Bosons with density-assisted hopping on the kagome lattice at filling 1

Each site of the infinite kagome lattice (corner-sharing triangles) holds any number of bosons, n = b†b. A site has 4 neighbours.
H = −Σ_⟨ij⟩ K_ij + Σ u_i, with K_ij = b_i†b_j + (2/3)b_i†(n_i + n_j)b_j + h.c. and u = 20n(n − 1).
Bound e, the lowest energy per site at mean density ⟨n⟩ = 1.

Bounds and percentage ranges are rounded outwards (lower ends down, upper ends up), and the tail's coefficients down. Gaps and other percentages come from the printed numbers.

Anderson's bound writes H as a sum of overlapping cluster Hamiltonians h, each at least its lowest level. Single bonds need no chemical potential here. Each h conserves N = Σ n, so small N can be diagonalized (levels at or near the minimum are rounded down, to certified floors). For the tail of large N, h is bounded by a sum of one-site floors, since K_ij ≤ κ_i + κ_j with κ = (1/3)n + (4/3)n².
A bond has h = −K₁₂ + ¼(u₁ + u₂). On |1, 1⟩, |2, 0⟩ (symmetrized) it is [0, −10/3; −10/3, 10]. For N = 0…2 the lowest levels are 0, −1, −1.0093. For whole n the floor is (11/3)n² − (16/3)n ≥ 5n − 20/3 on each end, so h ≥ 5N − 40/3, which is at least 1.6666 from N = 3 on. So e ≥ 2 × (−1.0093) ≥ −2.019.

For the star of bonds around a site, let h be 0.72u − 10.08n at the centre, plus the mean of 0.28u − 0.33n − 2K over its 4 neighbours. For N = 0…10 the lowest levels are 0, −10.179, −10.696, −11.083, −11.312, −11.3218, −10.092, −8.442, −6.397, −3.914, −0.892. For whole n the floor is (176/15)n² − (1886/75)n ≥ 2n − 1156/75 on the centre and (11/15)n² − 1.6492n ≥ 2n − 4.3651 on each of 4 tips, so h ≥ 2N − 32.874, which is at least −10.874 from N = 11 on. The stars add up to H with u replaced by u − 10.41n, so e ≥ 10.41 − 11.3218 ≥ −0.912.

Trial states bound e from above. The best Gutzwiller product of one-site states that was found has probabilities P(0), P(1), … ≈ 0.012, 0.976, 0.012, <0.001, … with |⟨b⟩| = 0.27. From its unrounded amplitudes, on-site energy 0.495 and hopping −0.504 give e ≤ −0.009. Products of clusters of 2 sites, holding 1/4 of the bonds, give −0.137. Those of 3 sites, holding 1/2 of the bonds, give −0.317. A pair gas starts from n = 1 everywhere, with energy 0. Exciting a bond to (|2, 0⟩ + |0, 2⟩)/√2 costs Δ = 40, with matrix element τ = 10/3. Let ψ be the square root of a distribution that excites disjoint bonds with weight y² each, y = 0.08. As ψ ≥ 0 and no off-diagonal element of H is positive, other hops can be dropped, and a bond that is excited with probability w adds at most w(Δ − 2τ/y). The monomer–dimer recursion gives w ≥ 0.006127. With 2 bonds per site that adds at most −0.531, so e ≤ −0.531.

In the table, a cluster's bonds first have equal weights within a class, each with its share of its ends. Then each u, n and bond gets its own weight. The chemical potential is optimized for every entry. Sectors up to the listed N are certified one by one, on symmetric states, which hold the lowest level by Perron–Frobenius. A double star is a bond and every bond that touches it. A star's rim is the bonds among its tips. 'With all neighbours' adds every adjacent site, and all bonds among them. An asterisk means that the tail's floor is reached, so a higher N could do better. Gaps from the reweighted bounds to −0.531 are relative to T = 1.02, the size of the retained hopping energy in the pair gas.
clusters | sites | N ≤ | states in the largest sector | e ≥ (equal) | e ≥ (reweighted) | gap | seconds
bonds | 2 | 24 | 13 | −2.019 | −2.019 | 146% | 0.08
triangles | 3 | 6 | 7 | −1.398 | −1.398 | 85% | 0.04
stars | 5 | 11 | 121 | −1.023 | −0.912 | 37% | 0.3
stars with their rims | 5 | 11 | 230 | −1.087 | −0.912 | 37% | 0.4
double stars | 7 | 19 | 28448 | −0.933 | −0.812 | 28% | 17
bonds with all neighbours | 7 | 19 | 28448 | −1.002 | −0.812 | 28% | 20
triangles with all neighbours | 9 | 19 | 74856 | −0.972 | −0.759* | 22% | 68

For the triangles with all neighbours, leaving the weights of n, of u or of the bonds unoptimized gives −0.860, −0.931 or −0.971. With all weights free, also making equivalent sites agree on every P(n) up to n = 4 gives −0.750. Thus −0.750 ≤ e ≤ −0.531, and the Gutzwiller bound is too high by 51% to 73% of T.

With the hopping scaled by s, using reweighted stars with their rims:
s | e ≥ | Gutzwiller e ≤ | its largest |⟨b⟩|
1/4 | −0.039 | 0.000 | 0
1/2 | −0.176 | 0.000 | 0
3/4 | −0.450 | 0.000 | 0
5/4 | −1.606 | −0.469 | 0.63
As e is concave in s, the true hopping energy at s = 1 is at least (−1.606 + 0.531)/0.25 = −4.3 and at most (−0.531 + 0.176)/0.5 = −0.71.